Quantum Max Cut on the Franklin graph, with weights

On 12 qubits, hᵢⱼ = (1 − SWAPᵢⱼ)/2 projects on a singlet. Bound the top eigenvalue λ of Σ w hᵢⱼ over the 18 edges:
w = 2 on 1–6, 2–9, 3–8, 4–5, 5–6, 7–8, 7–12, 9–10, 10–11
w = 1 on 1–2, 1–12, 2–3, 3–4, 4–11, 5–10, 6–7, 8–9, 11–12

Bounds are rounded outwards (lower ones down, upper ones up). Percentages come from the printed bounds, and the share of λ that the matching achieves is rounded down.

Any state's score bounds λ from below. A maximum cut, {1,3,5,7,9,11} | {2,4,6,8,10,12}, takes every edge, and scores 27/2 as a product state. Singlets on the matching 1–6, 2–9, 3–8, 4–5, 7–12, 10–11 leave 1/4 on the other edges, and score 12 + 15/4 = 15.75.

From above, a star of d edges has Σh ≤ (d+1)/2, so the positive parts of 2⟨h⟩ − 1 form a fractional matching. Its dual, yᵢ + yⱼ ≥ w with y = 2 on {1,5,9,11} and 1 on {3,7,8,12} (0 elsewhere), gives λ ≤ (27 + 12)/2 = 19.5.

Squares of Hermitian operators are nonnegative, and expand by h² = h and {hᵢⱼ, hᵢₖ} = (hᵢⱼ + hᵢₖ − hⱼₖ)/2. Images are under the 6 symmetries generated by (1 4)(2 3)(5 6)(7 10)(8 9)(11 12) and (1 3 11)(2 4 12)(5 7 9)(6 8 10).
  (8 − 3(h₁,₂ + h₁,₁₂) − 5h₁,₆)² = 64 − 27(h₁,₂ + h₁,₁₂) − 40h₁,₆ − 7.5(h₂,₆ + h₆,₁₂) − 4.5h₂,₁₂, weight 14, 6 images
  (6 − 4h₁,₆ − 3h₅,₆ − 2h₆,₇)² = 36 − 22h₁,₆ − 18h₅,₆ − 13h₆,₇ − 6h₁,₅ − 4h₁,₇ − 3h₅,₇, weight 7, 6 images
  (10 − 7h₁,₆ − 5h₅,₆ − 2h₆,₇)² = 100 − 66.5h₁,₆ − 52.5h₅,₆ − 24h₆,₇ − 17.5h₁,₅ − 7h₁,₇ − 5h₅,₇, weight 12, 6 images
The weighted sum is ≥ 0, with constant 6×14×64 + 6×7×36 + 6×12×100 = 14088. Dropping non-edges, each coefficient of −h should reach 756w:
  1–2, 3–4, 11–12: 2×14×27 = 756
  1–6, 2–9, 3–8, 4–5, 7–12, 10–11: 14×40 + 7×22 + 12×66.5 = 1512
  1–12, 2–3, 4–11: 2×14×27 = 756
  5–6, 7–8, 9–10: 2×7×18 + 2×12×52.5 = 1512
  5–10, 6–7, 8–9: 2×7×13 + 2×12×24 = 758
So λ ≤ 14088/756 < 18.6350.

Diagonalization certifies 17.61940 ≤ λ ≤ 17.61941. Measured from the lower end, the stars are 11% off and these squares 5.8%. At level k of a hierarchy, a semidefinite program finds the best sum of squares of degree-k polynomials in Paulis or swaps:
  Pauli level 1 (14 moments): λ ≤ 27.0001, 53% off
  swap level 1 (284 moments, 0.2 s): λ ≤ 17.8740, 1.4% off
  Pauli level 2 (284 moments, 0.8 s): λ ≤ 17.6917, 0.41% off
  swap level 1 plus products of two edges (1202 moments, 8 s): λ ≤ 17.61955, <0.001% off

Uncertified ⟨h⟩ at swap level 1 (in brackets, the top eigenstate), for one edge of each symmetry class: 0.54 (0.50) on 1–2, 0.78 (0.79) on 1–6, 0.56 (0.54) on 1–12, 0.62 (0.59) on 5–6, 0.50 (0.49) on 5–10.

Total spin 6 scores 0. For each lower total spin S, the top eigenvalue, and its bound from swap level 1 with ⟨hS²⟩ = S(S+1)⟨h⟩ imposed:
  S = 5, irrep [11,1], dimension 12 − 1 = 11: x/2 ≈ 4.618, where x² − 14x + 44 = 0; bound 4.675
  S = 4, irrep [10,2], dimension 66 − 12 = 54: 8.771; bound 9.168
  S = 3, irrep [9,3], dimension 220 − 66 = 154: 12.262; bound 12.846
  S = 2, irrep [8,4], dimension 495 − 220 = 275: 14.925; bound 15.453
  S = 1, irrep [7,5], dimension 792 − 495 = 297: 16.706; bound 17.100
  S = 0, irrep [6,6], dimension 924 − 792 = 132: 17.619; bound 17.873
Only S = 0 has a bound reaching λ.

By the printed squares alone, the matching achieves 15.75/18.6350 ≥ 84.5% of λ.